A lower bound from overlapping impurity models for a C₂₃H₁₃ radical with one pentagon and five hexagons in the Hubbard model

The molecule is C₂₃H₁₃, with the SMILES [CH]1C=C2C3=CC=CC=C3C3=C4C2=C1C1=CC=CC=C1C4=CC=C3. Its 23 carbons, numbered in that order, have one π orbital each, and the 28 bonds are 1–2–…–23, 1–13, 3–12, 4–9, 10–23, 11–20 and 14–19. The Hamiltonian is H = −t Σ hᵢⱼ + U Σ nᵢ↑nᵢ↓, where hᵢⱼ = Σσ (c†ᵢσ cⱼσ + h.c.) hops along a bond. Here t = 1 and U = 3, so energies are in units of t.

We bound E₀, the lowest energy of this finite lattice model with 23 π electrons, by writing H as small impurity models plus free electrons.

Bounds are rounded outwards (lower ones down, upper ones up). Gaps and their percentages come from the printed numbers.

The Hückel levels are −2.647, −2.238, −2.031, −1.857, −1.414, −1.331, −1.246, −1 (twice), −0.753, −0.486, −0.337, 0.683, 0.782, 1 (twice), 1.190, 1.414, 1.699, 1.779, 1.921, 2.277 and 2.597, so 23 free electrons leave an open shell, with one in the orbital at −0.337. The best determinant found gives −15.861 and a matrix-product state of bond dimension 320 gives E₀ ≤ −18.392. The difference, 2.531, serves as the correlation energy.

Let P be the spin-summed density matrix of free electrons at a temperature τ. For τ = 0.7, the best of seven tried for single atoms, the chemical potential is −0.01 and the occupations, each rounded from its full value, are 1.95, 1.92, 1.89, 1.87, 1.76, 1.74, 1.71, 1.61 (×2), 1.49, 1.33, 1.23, 0.54, 0.49, 0.38 (×2), 0.31, 0.23, 0.16, 0.14, 0.12, 0.07 and 0.05. In P, atom i is tied to just one other orbital, its bath fᵢ ∝ Σ Pᵢⱼcⱼ over j ≠ i. Since 3n↑n↓ = 1.5(n − 1)² + 1.5(n − 1), we take from H, for each atom, the two-orbital piece 1.5(nᵢ − 1)² − vΣσ(c†ᵢσfᵢσ + h.c.) + a(nᵢ − 1) + b(Σσ f†ᵢσfᵢσ − 1), with fᵢ normalized. What remains has no interaction, and the lowest energies of all the parts add up to a lower bound, although the fᵢ overlap. A piece's lowest energy is taken over all electron numbers. Below, fᵢ is row i of 100P, rounded and without its smallest entries, for the first of the equivalent atoms; v, a and b are tuned; and the slack is the piece's mean in the symmetry-averaged trial state less its bound.

atoms | fᵢ ∝ | v | a | b | energy ≥ | slack
1, 2 | 50c₂ + 46c₁₃ − 5c₄ − 5c₁₂ − 5c₁₅ − 4c₃ − 4c₁₁ − 4c₁₉ | 0.55 | 0.04 | 0.08 | −0.5816 | 0.125
3, 13 | 46c₂ + 43c₁₂ + 42c₄ − 7c₁₀ − 5c₁₃ − 4c₁ − 4c₆ − 3c₈ − 3c₁₄ − 3c₂₀ | 0.59 | 0.04 | 0.1 | −0.6486 | 0.195
4, 14 | 46c₅ + 43c₉ + 42c₃ − 10c₇ − 7c₁₁ − 5c₁ − 4c₂₃ − 3c₁₃ | 0.65 | 0.01 | 0 | −0.7509 | 0.107
5, 15 | 51c₆ + 46c₄ − 10c₈ − 5c₂ − 4c₁₂ − 3c₁₀ | 0.53 | 0 | −0.02 | −0.5486 | 0.097
6, 16 | 51c₅ + 50c₇ − 10c₉ − 4c₃ | 0.57 | 0.02 | 0 | −0.6147 | 0.079
7, 17 | 51c₈ + 50c₆ − 10c₄ − 4c₁₀ | 0.56 | 0.01 | 0 | −0.5980 | 0.089
8, 18 | 51c₇ + 47c₉ − 10c₅ − 5c₂₃ − 4c₁₁ − 3c₃ | 0.55 | 0.02 | 0 | −0.5814 | 0.085
9, 19 | 47c₈ + 43c₄ + 42c₁₀ − 10c₆ − 7c₁₂ − 4c₂ − 4c₂₂ − 3c₂₀ | 0.63 | 0.02 | 0.01 | −0.7164 | 0.126
10, 20 | 46c₂₃ + 43c₁₁ + 42c₉ − 9c₂₁ − 7c₃ − 4c₇ − 3c₅ − 3c₁₃ − 3c₁₉ | 0.65 | −0.01 | −0.03 | −0.7509 | 0.118
11 | 43c₁₀ + 43c₁₂ + 43c₂₀ − 9c₂₂ − 7c₄ − 7c₁₄ − 4c₁ − 4c₂ − 4c₈ − 4c₁₈ | 0.61 | 0.06 | 0.06 | −0.6821 | 0.110
12 | 43c₃ + 43c₁₁ + 43c₁₃ − 7c₉ − 7c₁₉ − 5c₁ − 5c₂ − 4c₅ − 4c₁₅ − 3c₂₁ − 3c₂₃ | 0.65 | 0.08 | 0.13 | −0.7512 | 0.128
21, 23 | 50c₂₂ + 46c₂₀ − 9c₁₀ − 5c₁₈ − 4c₁₄ − 3c₁₂ | 0.49 | 0.02 | 0 | −0.4841 | 0.107
22 | 50c₂₁ + 50c₂₃ − 9c₁₁ − 4c₉ − 4c₁₉ | 0.6 | 0 | −0.01 | −0.6652 | 0.079

The 23 pieces add up to at least −14.6489. H's one-body matrix less theirs has eigenvalues e = −1.2577, −0.7576, −0.6660, −0.4860, −0.2189, −0.1941, −0.1796, −0.0784, −0.0589, −0.0206, −0.0196, −0.0188, −0.0181, −0.0158, −0.0071, 0.0089, 0.0876, 0.1974, 0.2476, 0.2610, 0.4886, 0.7525 and 1.0136, and the remainder is Σ e(n − 1) over those orbitals. With 23 electrons Σ e(n − 1) is at least −6.954, so E₀ ≥ −6.954 − 14.6489 = −21.6029. The 23 pieces' slacks add up to 2.573, which is 80% of the 3.2109 between this and the upper bound.

With P unrounded, τ sets how far the baths reach. A piece can also be a bond with its baths (orthogonalized to it and each other), any one-body terms and tuned shares of U. Each bound is found and verified in about 0.2 s for atoms and 1.7 s for bonds, and gaps are shares of the correlation energy.

τ | neighbours' share of Σ Pᵢⱼ², i ≠ j | E₀ ≥ from 23 atoms | gap | E₀ ≥ from 28 bonds | gap
0.1 | 88% | −22.641 | 168% | −20.811 | 96%
0.2 | 89% | −22.502 | 162% | −20.690 | 91%
0.3 | 90% | −22.263 | 153% | −20.464 | 82%
0.5 | 95% | −21.780 | 134% | −20.059 | 66%
0.7 | 97% | −21.622 | 128% | −19.877 | 59%
1 | 99% | −21.686 | 130% | −19.816 | 56%
2 | 99.9% | −22.083 | 146% | −20.158 | 70%

Without baths, the bounds and gaps are −32.279 (549%) for atoms, −28.514 (400%) for bonds, −24.010 (222%) for triples and −21.225 (112%) for connected sets of four. At best, −19.816 ≤ E₀ ≤ −18.392. At other U, the best of those temperatures give:

U | best determinant | E₀ ≤ | τ | E₀ ≥ from atoms | gap | τ | E₀ ≥ from bonds | gap
2 | −20.913 | −22.287 | 0.5 | −24.448 | 157% | 0.5 | −23.305 | 74%
4 | −12.506 | −15.281 | 1 | −19.193 | 141% | 1 | −16.949 | 60%
8 | −6.611 | −8.582 | 2 | −12.550 | 201% | 2 | −10.044 | 74%